Stability against breakup of charges (−1, −1, −1, +2) of masses (10, 10, 10, 1)

Four point charges move in continuous three-dimensional space, with H = Σ pᵢ²/2mᵢ + Σᵢ<ⱼ qᵢqⱼ/rᵢⱼ and ħ = 1. Particles 1 to 4 have charges −1, −1, −1, +2 and masses 10, 10, 10, 1. E is the bottom of the spectrum, at zero total momentum. No exclusion principle is imposed, as if identical particles were bosons or all had different internal states. Labels such as 14 name groups of particles. Is there a bound state, and by how much?

All bounds are rounded outwards (lower ones down, upper ones up), with T and the required −V rounded up. Percentages come from the printed numbers and, except the first trial function's, are rounded down.

By the HVZ theorem the continuum starts at the lowest breakup into two fragments. A trial energy proves binding only against lower bounds on those. A fragment with no attraction counts as 0, and a pair with attraction −g/r and ν = 1/mᵢ + 1/mⱼ has −g²/(2ν). Triples are bounded below by a verified local energy (Barta) or by their pairs. Upper bounds come from Gaussians or from their own breakups. Rounded outwards:
14, 24, 34: g = 2, ν = 1.1, energy [−1.8182, −1.8181]
124, 134, 234: [−3.0179, −3.0029], at least 65% below its pair 14

The breakups, up to symmetry, are:
fragments | their charges | energy
124 + 3 | 0, −1 | [−3.0179, −3.0029]
12 + 34 | −2, +1 | [−1.8182, −1.8181]
123 + 4 | −3, +2 | 0
The lowest is 124 + 3.

A first trial function is exp(−Σ aᵢⱼrᵢⱼ²), with a₁₄ = a₂₄ = a₃₄ = 0.39 and the rest zero. Its kinetic energy is (3/2)Σaν ≈ (3/2)(3 × 0.39 × 1.1) ≈ 1.93. Each ⟨1/r⟩ is √(8/(πΩ)), where Ω is the pair's resistance in a network of conductances aᵢⱼ: Ω₁₂ = Ω₁₃ = Ω₂₃ = 5.128, Ω₁₄ = Ω₂₄ = Ω₃₄ = 2.564. The potential energy is 3 × 0.7047 − 6 × 0.9966 ≈ −3.87. The total, about −1.94, is 36% short of −3.0179.

Sums of such Gaussians, symmetrized and with every aᵢⱼ locally optimized as a random search adds terms, under a growing cap on their widths, give in ball arithmetic the upper bounds U. Margins are relative, and rounded down.
Gaussians | U | margin below −3.0179 | below −3.0029 (no proof) | seconds
1 | −2.75 | −8.88% | −8.43% | 0.03
3 | −3.09 | 2.38% | 2.90% | 0.08
8 | −3.16 | 4.70% | 5.23% | 0.3
20 | −3.1782 | 5.31% | 5.83% | 1.2
60 | −3.1794 | 5.35% | 5.87% | 3.3
200 | −3.1794 | 5.35% | 5.87% | 17

U first passes −3.0179 with three Gaussians. The system is bound, by at least 0.161. A separate splitting of H into triples gives E ≥ −3.647, so the binding energy is at most 0.645.

In the last trial state (⟨1/r⟩ is rounded so as to raise the energy, and ⟨r⟩ is uncertified):
pairs | qᵢqⱼ | ⟨1/r⟩ | ⟨r⟩ | ⟨r⟩ of the pair alone
12, 13, 23 | +1 | 1.0154 | 1.22 | –
14, 24, 34 | −2 | 1.5675 | 0.963 | 0.825
Its potential energy is thus V ≤ −6.3588, and its kinetic energy is found to be T ≤ 1.5979/m₁ + 1.5979/m₂ + 1.5979/m₃ + 2.7002/m₄. For other masses the same state, best dilated, gives E ≤ −V²/(4T). That proves binding if it's below each breakup whose fragments don't have opposite charges, since a 1/r tail binds any that do. For a fragment of three or more, lighter particles keep the lower bound, and ones f times as heavy at worst multiply it by f. For example:
change | T | E ≤ | those breakups ≥ | verdict
m₁ × 0.5 | 3.3394 | −3.027 | −3.018 (1 + 234) | bound
m₁ × 0.9 | 3.1974 | −3.161 | −3.018 (1 + 234) | bound
m₁ × 1.1 | 3.1651 | −3.193 | −3.320 (124 + 3) | undecided
m₁ × 2 | 3.0997 | −3.261 | −6.036 (124 + 3) | undecided
m₄ × 0.5 | 5.8798 | −1.719 | −3.018 (1 + 234) | undecided
m₄ × 0.9 | 3.4796 | −2.905 | −3.018 (1 + 234) | undecided
m₄ × 1.1 | 2.9341 | −3.445 | −3.320 (1 + 234) | bound
m₄ × 2 | 1.8295 | −5.525 | −6.036 (1 + 234) | undecided
m₁, m₂ and m₃ × 0.5 | 3.6590 | −2.762 | −3.018 (1 + 234) | undecided
m₁, m₂ and m₃ × 0.9 | 3.2329 | −3.126 | −3.018 (1 + 234) | bound
m₁, m₂ and m₃ × 1.1 | 3.1360 | −3.223 | −3.320 (1 + 234) | undecided
m₁, m₂ and m₃ × 2 | 2.9399 | −3.438 | −6.036 (1 + 234) | undecided
At the original masses it's enough that −V ≥ 6.1954 > √(4 × 3.1796 × 3.0179). The repulsions add up to at most 3.047 and can only raise thresholds, so they could all be 5.3% stronger.

Suppose that only one level of the trial state's symmetry lay below ρ = −3.0179, which isn't proved. With the state's variance of 0.0545 and ρ − U ≥ 0.161, Temple's inequality would give E ≥ −3.17946468 − 0.0545/0.161 ≥ −3.518. A further calculation, which weights the residual by the inverse kinetic energy (Lehmann and Goerisch), would give −3.1795064. Without the hypothesis, this shows only that some level lies between that value and ρ.